Consistent marginals for the spin-(2, ½) XXZ sawtooth chain

Each cell n ∈ ℤ has spins aₙ and bₙ of lengths 2 and ½ (ħ = 1), and

H = Σₙ [aˣₙbˣₙ + aʸₙbʸₙ + bˣₙaˣₙ₊₁ + bʸₙaʸₙ₊₁ + 2 (aᶻₙbᶻₙ + bᶻₙaᶻₙ₊₁ + aᶻₙaᶻₙ₊₁) + aˣₙaˣₙ₊₁ + aʸₙaʸₙ₊₁].

Bound the ground-state energy per cell, e, by requiring a cluster's density matrix to look translation invariant.

Gaps and percentages come from the printed, rounded numbers, unless stated otherwise.

On the consecutive sites a₁, b₁, a₂, b₂, a₃ (written a₁…a₃), sharing each term equally among its copies gives

K = (1/2) (aˣ₁bˣ₁ + aʸ₁bʸ₁ + aˣ₂bˣ₂ + aʸ₂bʸ₂ + bˣ₁aˣ₂ + bʸ₁aʸ₂ + bˣ₂aˣ₃ + bʸ₂aʸ₃ + aˣ₁aˣ₂ + aʸ₁aʸ₂ + aˣ₂aˣ₃ + aʸ₂aʸ₃) + aᶻ₁bᶻ₁ + aᶻ₂bᶻ₂ + bᶻ₁aᶻ₂ + bᶻ₂aᶻ₃ + aᶻ₁aᶻ₂ + aᶻ₂aᶻ₃,

whose translates add up to H. The lowest sectors of K begin at −8.69802 for total Sᶻ = ±1 (70 states), −8.619 for ±2 (58) and −8.473 for ±3 (41). So e ≥ −8.699 (bounds are verified and rounded outwards). Averaged over translations, the true state has the same reduced density matrix (marginal) on a₁b₁a₂ and a₂b₂a₃, and minimizing ⟨K⟩ under that condition raises the bound to −8.511. To see what matters, each row below requires one more operator to have the same mean on all its copies in the cluster. Each was picked for its gain and simplicity, from up to 13 tried at that step.

operator | copies' means in the previous optimal density matrix | e ≥ | part of the full gain so far | lost if only this row is dropped (from unrounded values)
aᶻₙbᶻₙ | −0.87, 0.81 | −8.622 | 41% | 9%
(aᶻₙ)² | 3.80, 3.67, 3.77 | −8.611 | 47% | 55%
{bₙ·aₙ, aₙ·aₙ₊₁} (anticommutator) | 1.99, 0.13 | −8.570 | 69% | under 0.1%
bˣₙaˣₙ₊₁ + bʸₙaʸₙ₊₁ | −0.22, −0.44 | −8.546 | 81% | 11%
(aᶻₙ)³bᶻₙ | −1.180, −1.100 | −8.529 | 90% | 8%
aˣₙbˣₙ + aʸₙbʸₙ | −0.234, −0.184 | −8.523 | 94% | 4%
bᶻₙ(aᶻₙ₊₁)³ | −0.50, −0.60 | −8.517 | 97% | 3%

The multipliers of these conditions add terms that cancel between translates. Rounded, they give the certificate

K′ = 0.25 (aˣ₁bˣ₁ + aʸ₁bʸ₁) + 0.75 (aˣ₂bˣ₂ + aʸ₂bʸ₂) + 0.76 (bˣ₁aˣ₂ + bʸ₁aʸ₂) + 0.24 (bˣ₂aˣ₃ + bʸ₂aʸ₃) + 2.95 aᶻ₁bᶻ₁ − 0.95 aᶻ₂bᶻ₂ + bᶻ₁aᶻ₂ + bᶻ₂aᶻ₃ + 0.5 (aˣ₁aˣ₂ + aʸ₁aʸ₂) + 0.5 (aˣ₂aˣ₃ + aʸ₂aʸ₃) + aᶻ₁aᶻ₂ + aᶻ₂aᶻ₃ + 0.53 (aᶻ₁)² − 1.07 (aᶻ₂)² + 0.54 (aᶻ₃)² − 0.4 (aᶻ₁)³bᶻ₁ + 0.4 (aᶻ₂)³bᶻ₂ + 0.1 bᶻ₁(aᶻ₂)³ − 0.1 bᶻ₂(aᶻ₃)³.

The multiplier of {bₙ·aₙ, aₙ·aₙ₊₁} rounds to zero. The lowest sectors of K′ begin at −8.527 for total Sᶻ = 0, −8.529 for ±1 and −8.528 for ±2. So e ≥ −8.529. The last row's −8.517 uses the multipliers before rounding, and the full −8.511 uses all the conditions, in separate certificates.

Matrix-product states of bond dimension χ give e ≤ −8.432 (χ = 2), −8.463 (χ = 4), −8.474 (χ = 8) and −8.475 (χ = 16 to 32). The best product state found has −8.083, so the correlation energy is about 0.392. The table's three lower bounds impose no condition, equal means for the terms of H, and equal marginals. The gap from the third to −8.475 is given relative to the correlation energy.

best cluster tried of each length | states | no condition | terms of H | marginals | gap | time
a₁b₁a₂ | 50 | −8.939 | −8.939 | −8.939 | 118% | 0.5 s
a₁…b₂ | 100 | −10.805 | −8.939 | −8.939 | 118% | 0.09 s
a₁…a₃ | 500 | −8.699 | −8.621 | −8.511 | 9.2% | 0.5 s
a₁…b₃ | 1000 | −9.899 | −8.609 | −8.496 | 5.4% | 2 s

Hence −8.496 ≤ e ≤ −8.475. The lower bound comes from the marginals on a₁…b₃, by a separate certificate that is not printed. On a₁…b₃, operators outside H close 84% of the gap left at −8.609.

uncertified mean (a selection) | optimum on 5 spins | on 6 | trial state
aˣₙbˣₙ + aʸₙbʸₙ | −0.192 | −0.176 | −0.170
bˣₙaˣₙ₊₁ + bʸₙaʸₙ₊₁ | −0.192 | −0.181 | −0.170
aᶻₙbᶻₙ | −0.017 | −0.024 | −0.013
bᶻₙaᶻₙ₊₁ | −0.017 | −0.006 | −0.015
aˣₙaˣₙ₊₁ + aʸₙaʸₙ₊₁ | −0.603 | −0.622 | −0.580
aᶻₙaᶻₙ₊₁ | −3.727 | −3.728 | −3.750
(aᶻₙ)² | 3.782 | 3.782 | 3.800
{bₙ·aₙ, aₙ·aₙ₊₁} | 1.143 | 1.118 | 0.987

The optimum has entropy 1.45 bits on a₁…a₃ but 2.36 on a₁b₁a₂, a drop that no translation-invariant state can have. On a₁…b₃ the drop is 0.26 bits.

With coefficient g on O = aᶻₙbᶻₙ + bᶻₙaᶻₙ₊₁ + aᶻₙaᶻₙ₊₁, equal marginals within a₁…a₃ and freshly optimized trial states with χ ≤ 16 give:

g | e ≥ | e ≤ | product state | gap | ⟨O⟩ at the optimum | in the trial state
0.5 | −4.779 | −4.582 | −4.125 | 43% | −0.666 | −0.624
1 | −5.254 | −5.000 | −4.125 | 29% | −1.751 | −1.807
2 | −8.511 | −8.475 | −8.083 | 9.2% | −3.761 | −3.778
3 | −12.354 | −12.326 | −12.063 | 11% | −3.895 | −3.900
4 | −16.273 | −16.250 | −16.050 | 12% | −3.939 | −3.942